Two-electron density-matrix bounds for nitramide (N₂H₂O₂), (12e, 12o)

The model geometry is planar C2v, with these bond lengths in Å: N1–N2 1.35; N2–O1, N2–O2 1.21; N1–H1, N1–H2 1.01. Angles: O1–N2–N1 116°, H1–N1–N2 117°. H is the Coulomb Hamiltonian of 12 electrons in the 12 natural orbitals of a ¹A₁ CASSCF/def2-SVP solution, with 10 inner orbitals (5 a₁, 2 b₁, 3 b₂) kept full. This finite model is defined by its integrals in double precision, and its lower bounds say nothing about the continuum.

Orbitals (C2v labels; main atomic weights):
1 (a₁): σ(N–N, N–H); N1 2s 43%, N2 2s 23%, H 1s 15%
2 (a₁): σ(N–O, N–H); O 2p 28%, N2 2s 24%, N1 2s 17%
3 (b₂): σ(N–H); N1 2p 61%, H 1s 34%
4 (b₂): σ(N–O); O 2p 57%, N2 2p 38%
5 (a₁): σ(N1–N2); N 2p 76%, O 2p 16%
6 (a₂): nonbonding π; O 2p 99%
7 (b₁): π*(N–N, N–O); O 2p 47%, N2 2p 42%
8 (a₁): σ*(N–N, N–O); N2 2s 44%, O 2p 35%
9 (a₁): σ*(N1–N2); N2 2p 42%, N1 2p 28%
10 (b₂): σ*(N–O, N–H); H 1s 35%, O 2p 19%, N2 2p 17%
11 (b₂): σ*(N–O, N–H); N2 2p 26%, H 1s 25%, N1 2p 19%
12 (a₁): σ*(N–H); H 1s 57%, N1 2s 21%

The determinant Φ with occupations |222222000000⟩ lies at −259.4280 hartree. E is H's lowest singlet eigenvalue, in millihartree (mEh) from there, and −E will be called the correlation energy. How closely does each positivity condition bound E, and what does it forbid?

Energy bounds are rounded outwards (lower ones down, upper ones up). The gaps and percentages that follow come from the printed numbers, and are rounded down where marked ≥.

⟨H⟩ is linear in the one- and two-electron density matrices (the moments), so its minimum under conditions that every state obeys is a lower bound, here certified in interval arithmetic. The minimizing moments are called the optimum. With annihilators a, occupations n = a†a and their total N, ⟨B†B⟩ ≥ 0 for any linear combination B of monomials aa (D), a†a† (Q) or a†a (G). For aaa (T1) or a†aa (T2), the three-electron terms cancel in ⟨B†B + BB†⟩ ≥ 0. The moments are spin-invariant, and obey the sum rules ⟨X(N − 12)⟩ = ⟨XS_z⟩ = 0 for X = 1 or a†a. So the 12 electrons form 21 singlet and 45 triplet pairs, as do the 12 holes. The 1,695 distinct moments fill blocks of these sizes.
operators | A₁ | A₂ | B₁ | B₂
D, Q, spin 0 | 33 | 10 | 10 | 25
D, Q, spin 1 | 21 | 10 | 10 | 25
G, spin 0 | 54 | 20 | 20 | 50
G, spin 1 | 54 | 20 | 20 | 50
T1, spin 1/2 | 186 | 101 | 101 | 184
T1, spin 3/2 | 60 | 45 | 45 | 70
T2, spin 1/2 | 564 | 304 | 304 | 556
T2, spin 3/2 | 246 | 146 | 146 | 254

H couples Φ by V = 171 mEh to a function with occupations |222220200000⟩ that lies Δ = 794 above it, so those two alone reach about Δ/2 − √(V² + Δ²/4) = −35. Full CI (58,016 ¹A₁ functions) gives a state Ψ with the leading weights |222222000000⟩ 0.917, |222220200000⟩ 0.029, |222121110000⟩ 0.0070, |222202002000⟩ 0.0038, |220222000110⟩ 0.0017, |212122010010⟩ 0.0016 and occupations 1.988, 1.984, 1.980, 1.974, 1.974, 1.928, 0.072, 0.025, 0.020, 0.019, 0.018, 0.017. Ψ proves E ≤ −170.702 and is numerically exact, so a lower bound's gap to that is its own slack. Among cheaper upper bounds, CISD (226 functions) gives −159.9, CISDT (1,651 functions) gives −160.8 and CISDTQ (7,438 functions) gives −170.36.

In the ladder, Pauli caps each spin orbital at one electron. An eigenvalue is the least value of a condition's mean square over B with coefficients of norm 1, and the last column has those below −10⁻⁵ of the next two conditions, at each optimum.
conditions | E ≥ | gap | gap over −E | seconds | eigenvalues
D | −13005 | 12834.298 | 7519% | 2.2 | Q −4.7, G −29
D+Pauli | −9633 | 9462.298 | 5543% | 2.5 | Q −1.0, G −9.9
DQ | −3289 | 3118.298 | 1827% | 1.7 | G −4.7, T1 −0.50
DG | −201.3 | 30.598 | 18% | 2.5 | Q −0.032, T1 −0.032
DQG | −195.4 | 24.698 | 14% | 3.5 | T1 −0.0082, T2 −0.012
DQG+T1 | −178.49 | 7.788 | 4.6% | 8.3 | T2 −0.0047
DQG+T2 | −171.452 | 0.750 | 0.44% | 79 | –
DQG+T1+T2 | −171.452 | 0.750 | 0.44% | 77 | –

D alone lets orbital 2 [σ(N–O, N–H)] hold 5.24 electrons, and Pauli closes 26% of the D gap.

The D+Pauli optimum violates Q, for example on orbitals 4 [σ(N–O)] and 6 [nonbonding π]. For B = a†₄↑a†₆↓, B†B = (1−n₄↑)(1−n₆↓) = 1 − n₄↑ − n₆↓ + n₄↑n₆↓ has the mean 0.003 in Ψ, but −0.950 in that optimum. In all, Q closes 67% of the D+Pauli gap. Imposing this inequality alone gives E ≥ −9179, or 7.2% of the gain from Q. All of Q on these 2 orbitals gives E ≥ −8973, or 10% of that gain.

The DQ optimum violates G, for example on orbitals 6 [nonbonding π] and 7 [π*(N–N, N–O)]. For B = a†₆↑a₇↑, B†B = (1−n₆↑)n₇↑ = n₇↑ − n₆↑n₇↑ has the mean 0.036 in Ψ, but −0.818 in that optimum. In all, G closes 99.2% of the DQ gap. Imposing this inequality alone gives E ≥ −3285, or 0.1% of the gain from G. All of G on these 2 orbitals gives E ≥ −3281, or 0.3% of that gain.

The DG optimum violates Q, for example on orbitals 5 [σ(N1–N2)], 6 [nonbonding π] and 7 [π*(N–N, N–O)]. Take B₁ = a†₇↑a†₇↓, B₂ = a†₆↑a†₆↓ and B₃ = a†₅↑a†₅↓.
rounded mean of | Ψ | DG
B₁†B₁ = (1−n₇↑)(1−n₇↓) = 1 − n₇↑ − n₇↓ + n₇↑n₇↓ | 0.958 | 0.957
B₂†B₂ = (1−n₆↑)(1−n₆↓) = 1 − n₆↑ − n₆↓ + n₆↑n₆↓ | 0.030 | 0.028
B₃†B₃ = (1−n₅↑)(1−n₅↓) = 1 − n₅↑ − n₅↓ + n₅↑n₅↓ | 0.006 | 0.004
B₁†B₂ = a₇↓a₇↑a†₆↑a†₆↓ = a†₆↑a†₆↓a₇↓a₇↑ | −0.169 | −0.171
B₁†B₃ = a₇↓a₇↑a†₅↑a†₅↓ = a†₅↑a†₅↓a₇↓a₇↑ | −0.003 | −0.014
B₂†B₃ = a₆↓a₆↑a†₅↑a†₅↓ = a†₅↑a†₅↓a₆↓a₆↑ | 0.001 | −0.006
For B = B₁ + 4B₂ + 3B₃, the last column gives ⟨B†B⟩ = 0.957 + 16×0.028 + 9×0.004 − 8×0.171 − 6×0.014 − 24×0.006 = −0.155, against 0.146 in Ψ. In all, Q closes 19% of the DG gap. Imposing this 3×3 block alone gains next to nothing. All of Q on these 3 orbitals gains next to nothing.

The DQG optimum violates T1, for example on orbitals 2 [σ(N–O, N–H)], 6 [nonbonding π], 7 [π*(N–N, N–O)] and 8 [σ*(N–N, N–O)]. Take B₁ = a₈↑a₇↑a₆↓ and B₂ = a₇↑a₆↑a₂↓ (braces are anticommutators).
rounded mean of | Ψ | DQG
{B₁†, B₁} = n₆↓n₇↑n₈↑ + (1−n₆↓)(1−n₇↑)(1−n₈↑) = 1 − n₆↓ − n₇↑ − n₈↑ + n₆↓n₇↑ + n₆↓n₈↑ + n₇↑n₈↑ | 0.0048 | 0.0044
{B₂†, B₂} = n₂↓n₆↑n₇↑ + (1−n₂↓)(1−n₆↑)(1−n₇↑) | 0.0003 | −0.0003
{B₁†, B₂} = −[n₇↑ + (1−n₇↑)]a†₆↓a†₈↑a₆↑a₂↓ = −a†₆↓a†₈↑a₆↑a₂↓ | 0.0000 | −0.0034
The last column's −0.0003 for B₂ is already impossible, and the cross term makes it worse. For B = B₁ + B₂, ⟨B†B + BB†⟩ = 0.0044 − 0.0003 − 2×0.0034 = −0.0027, against 0.0051 in Ψ. In all, T1 closes 68% of the DQG gap. Imposing this 2×2 block alone gains next to nothing. All of T1 on these 4 orbitals gives E ≥ −194.9, or 3.0% of the gain from T1.

The DQG optimum violates T2, for example on orbitals 2 [σ(N–O, N–H)], 6 [nonbonding π], 7 [π*(N–N, N–O)] and 8 [σ*(N–N, N–O)]. Take B₁ = a†₂↓a₇↑a₆↓ and B₂ = a†₈↑a₇↑a₆↑.
rounded mean of | Ψ | DQG
{B₁†, B₁} = (1−n₂↓)n₆↓n₇↑ + n₂↓(1−n₆↓)(1−n₇↑) = n₂↓ − n₂↓n₆↓ − n₂↓n₇↑ + n₆↓n₇↑ | 0.0059 | 0.0060
{B₂†, B₂} = n₆↑n₇↑(1−n₈↑) + (1−n₆↑)(1−n₇↑)n₈↑ | 0.0005 | −0.0002
{B₁†, B₂} = [n₇↑ + (1−n₇↑)]a†₆↓a†₈↑a₆↑a₂↓ = a†₆↓a†₈↑a₆↑a₂↓ | 0.0000 | 0.0034
The last column's −0.0002 for B₂ is already impossible, and the cross term makes it worse. For B = B₁ − 2B₂, ⟨B†B + BB†⟩ = 0.0060 − 4×0.0002 − 4×0.0034 = −0.0084, against 0.0079 in Ψ. In all, T2 closes 97% of the DQG gap. Imposing this 2×2 block alone gains next to nothing. All of T2 on these 4 orbitals gives E ≥ −195.0, or 1.7% of the gain from T2.

The DQG+T1 optimum violates T2, for example on orbitals 2 [σ(N–O, N–H)], 4 [σ(N–O)], 5 [σ(N1–N2)], 6 [nonbonding π] and 7 [π*(N–N, N–O)]. Take B₁ = a†₄↓a₆↑a₄↑, B₂ = a†₅↓a₆↑a₅↑, B₃ = a†₂↓a₆↑a₂↑ and B₄ = a†₇↓a₇↑a₆↑.
rounded mean of | Ψ | DQG+T1
{B₁†, B₁} = n₄↑(1−n₄↓)n₆↑ + (1−n₄↑)n₄↓(1−n₆↑) = n₄↓ − n₄↑n₄↓ + n₄↑n₆↑ − n₄↓n₆↑ | 0.00723 | 0.00675
{B₂†, B₂} = n₅↑(1−n₅↓)n₆↑ + (1−n₅↑)n₅↓(1−n₆↑) | 0.00695 | 0.00613
{B₃†, B₃} = n₂↑(1−n₂↓)n₆↑ + (1−n₂↑)n₂↓(1−n₆↑) | 0.00595 | 0.00512
{B₄†, B₄} = n₆↑n₇↑(1−n₇↓) + (1−n₆↑)(1−n₇↑)n₇↓ | 0.00027 | 0.00044
{B₁†, B₂} = [n₆↑ + (1−n₆↑)]a†₄↑a†₅↓a₅↑a₄↓ = a†₄↑a†₅↓a₅↑a₄↓ | −0.00120 | −0.00098
{B₁†, B₃} = [n₆↑ + (1−n₆↑)]a†₂↓a†₄↑a₄↓a₂↑ = a†₂↓a†₄↑a₄↓a₂↑ | −0.00140 | −0.00146
{B₁†, B₄} = −[n₆↑ + (1−n₆↑)]a†₄↑a†₇↓a₇↑a₄↓ = −a†₄↑a†₇↓a₇↑a₄↓ | −0.00075 | −0.00124
{B₂†, B₃} = [n₆↑ + (1−n₆↑)]a†₂↓a†₅↑a₅↓a₂↑ = a†₂↓a†₅↑a₅↓a₂↑ | −0.00110 | −0.00085
{B₂†, B₄} = −[n₆↑ + (1−n₆↑)]a†₅↑a†₇↓a₇↑a₅↓ = −a†₅↑a†₇↓a₇↑a₅↓ | −0.00017 | −0.00056
{B₃†, B₄} = −[n₆↑ + (1−n₆↑)]a†₂↑a†₇↓a₇↑a₂↓ = −a†₂↑a†₇↓a₇↑a₂↓ | −0.00011 | −0.00058
For B = B₁ + B₂ + B₃ + 5B₄, the last column gives ⟨B†B + BB†⟩ = 0.00675 + 0.00613 + 0.00512 + 25×0.00044 − 2×0.00098 − 2×0.00146 − 10×0.00124 − 2×0.00085 − 10×0.00056 − 10×0.00058 = −0.00138, against 0.00918 in Ψ. In all, T2 closes 90% of the DQG+T1 gap. Imposing this 4×4 block alone gains next to nothing. All of T2 on these 5 orbitals gains next to nothing.

The optima's moments, here and above, are uncertified. In this selection, n with no arrow counts both spins, and S is an orbital's spin.
rounded mean of | Ψ | DQG+T1+T2 | DQG+T1 | DQG | DQ
n₁ | 1.988 | 1.988 | 1.988 | 1.983 | 1.000
n₂ | 1.984 | 1.984 | 1.983 | 1.978 | 1.000
n₃ | 1.980 | 1.979 | 1.978 | 1.977 | 1.000
n₄, n₅ | 1.974 | 1.974 | 1.971 | 1.972 | 1.000
n₆ | 1.928 | 1.927 | 1.924 | 1.920 | 1.000
n₇ | 0.072 | 0.073 | 0.078 | 0.080 | 1.000
n₈ | 0.025 | 0.026 | 0.028 | 0.028 | 1.000
n₉ | 0.020 | 0.020 | 0.021 | 0.025 | 1.000
n₁₀ | 0.019 | 0.019 | 0.021 | 0.024 | 1.000
n₁₁ | 0.018 | 0.018 | 0.019 | 0.021 | 1.000
n₁₂ | 0.017 | 0.017 | 0.018 | 0.020 | 1.000
a†₇↑a†₇↓a₆↓a₆↑ | −0.169 | −0.169 | −0.174 | −0.173 | −0.402
a†₉↑a†₉↓a₅↓a₅↑ | −0.064 | −0.064 | −0.066 | −0.070 | −0.050
a†₈↑a†₈↓a₄↓a₄↑ | −0.037 | −0.038 | −0.041 | −0.039 | −0.022
S₆·S₇ | −0.008 | −0.008 | −0.008 | −0.008 | 0.989
S₄·S₈ | −0.004 | −0.004 | −0.005 | −0.005 | 0.019

So −171.452 ≤ E ≤ −170.702. CISD provably holds at least 159.9/195.4 ≥ 81.8% of the correlation energy by DQG, and 159.9/171.452 ≥ 93.2% by DQG+T1+T2.